A moment hierarchy for spins 3/2 on a tube of 6 stacked squares

All 24 sites have spin s = 3/2. H = Σ J Sᵢ·Sⱼ over 44 bonds:
J = 1 on 1–2, 1–4, 1–5, 2–3, 2–6, 3–4, 3–7, 4–8, 5–6, 5–8, 5–9, 6–7, 6–10, 7–8, 7–11, 8–12, 9–10, 9–12, 9–13, 10–11, 10–14, 11–12, 11–15, 12–16, 13–14, 13–16, 13–17, 14–15, 14–18, 15–16, 15–19, 16–20, 17–18, 17–20, 17–21, 18–19, 18–22, 19–20, 19–23, 20–24, 21–22, 21–24, 22–23, 23–24
It has 2.8×10¹⁴ states and 16 site symmetries. Enclose its ground-state energy E₀.

Bounds are rounded outwards (lower ones down, upper ones up). Gaps and percentages come from the printed bounds.

Luttinger–Tisza. As a matrix, J + diag(μ) ⪰ 0 for μ = 3 on {1,2,3,4,21,22,23,24} and 4 on {5…20}. Then H + ½Σ μSᵢ² is a sum of squares, and E₀ ≥ −½Σ μ s(s+1) = −½(8×3×3.75 + 16×4×3.75) ≥ −165.00. With s² instead, unentangled states have ⟨H⟩ ≥ −99.00.

Or split H into solvable pieces and their symmetry images, and add up the minima. S(A) sums the spins on the sites A:
  0.5 S₅·S(1,6,8,9) ≥ −0.5×(3/2)×(6 + 1) = −5.25 [8 images]
  0.5 S₉·S(5,10,12,13) ≥ −0.5×(3/2)×(6 + 1) = −5.25 [8 images]
  0.5 S₁·S(2,4,5) ≥ −0.5×(3/2)×(9/2 + 1) = −4.125 [8 images]
Pairs in several pieces get their full J: 2×0.5 = 1 on 1–2, 1–5, 5–6, 5–9, 9–10, 9–13 (and pairs equivalent by symmetry). So E₀ ≥ −8×5.25 − 8×5.25 − 8×4.125 = −117. Luttinger–Tisza's optimum would make 0.5 S₅·S(1,6,8,9) ≈ −7.5, below its minimum.

Matrix-product states of spin 0 keeping 10, 30, 100 and 300 multiplets (30 s) certify E₀ ≤ −111.92, −112.38, −112.40 and −112.40. From below, minimize ⟨H⟩ over moments that obey ⟨O†O⟩ ≥ 0 for O in a growing span of operators, and two commutator conditions that any ground state meets. Quadratics are Sᵢ·Sⱼ, Sᵢ×Sⱼ and the symmetric traceless tensors SᵢᵃSⱼᵇ (also with i = j). Gaps are relative to the best trial energy, −112.40:
  the identity and the 24 spins, which is Luttinger–Tisza with the best μ (33 moments, <0.1 s): E₀ ≥ −165.00, gap 47%
  + quadratics on the 44 bonds (368 moments, 0.3 s): E₀ ≥ −113.91, gap 1.3%
  + quadratics on 112 pairs within distance 2 (1309 moments, 3 s): E₀ ≥ −113.04, gap 0.57%
  + quadratics on all 276 pairs (2883 moments, 25 s): E₀ ≥ −112.77, gap 0.33%
  + ⟨[H, Sᵢ·Sⱼ×Sₖ]⟩ = 0 (2883 moments, 23 s): no gain at this precision
  + ⟨[O†, [H, O]]⟩ ≥ 0 (2883 moments, 77 s): E₀ ≥ −112.68, gap 0.25%
So −4.695 ≤ E₀/24 ≤ −4.683. Entanglement gains at least −99 + 112.4 = 13.4, and the enclosure's width, 0.28, is 2.1% of that.

The quadratics gain 52.23 in reaching −112.77. That bound falls to −116.82 (8% of the gain lost) without Sᵢ·Sⱼ, falls to −138.62 (49% of the gain lost) without Sᵢ×Sⱼ and barely changes without the tensors.

Uncertified mean ⟨Sᵢ·Sⱼ⟩ in the last relaxation (trial state in brackets), for 72 of the 276 pairs:
  distance 1: −2.71 (−2.70) on 8 pairs like 1–2, −2.57 (−2.57) on 8 pairs like 1–5, −2.54 (−2.53) on 8 pairs like 5–6, −2.47 (−2.47) on 8 pairs like 5–9, −2.55 (−2.54) on 8 pairs like 9–10, −2.48 (−2.48) on 4 pairs like 9–13
  distance 2: 2.18 (2.18) on 4 pairs like 1–3
  distance 3: −2.09 (−2.10) on 8 pairs like 1–7
  distance 4: 1.89 (1.91) on 8 pairs like 1–11
  distance 5: −1.76 (−1.80) on 8 pairs like 1–15
The pieces' gap of 4.1% arises as the trial state's unrounded correlations give 0.5 S₅·S(1,6,8,9) ≈ −5.05 against −5.25, 0.5 S₉·S(5,10,12,13) ≈ −5.02 against −5.25 and 0.5 S₁·S(2,4,5) ≈ −3.98 against −4.125.

With ⟨H⟩ at most the trial energy, quadratics and commutators certify that in any ground state ⟨Sᵢ·Sⱼ⟩, averaged over the 8 pairs like 5–9, is in [−2.54, −2.38], below the unentangled limit −2.25. Likewise S(S+1) ≤ 2, so the total spin is at most 1. As no loop is frustrated, Lieb–Mattis does better, and gives exactly 0.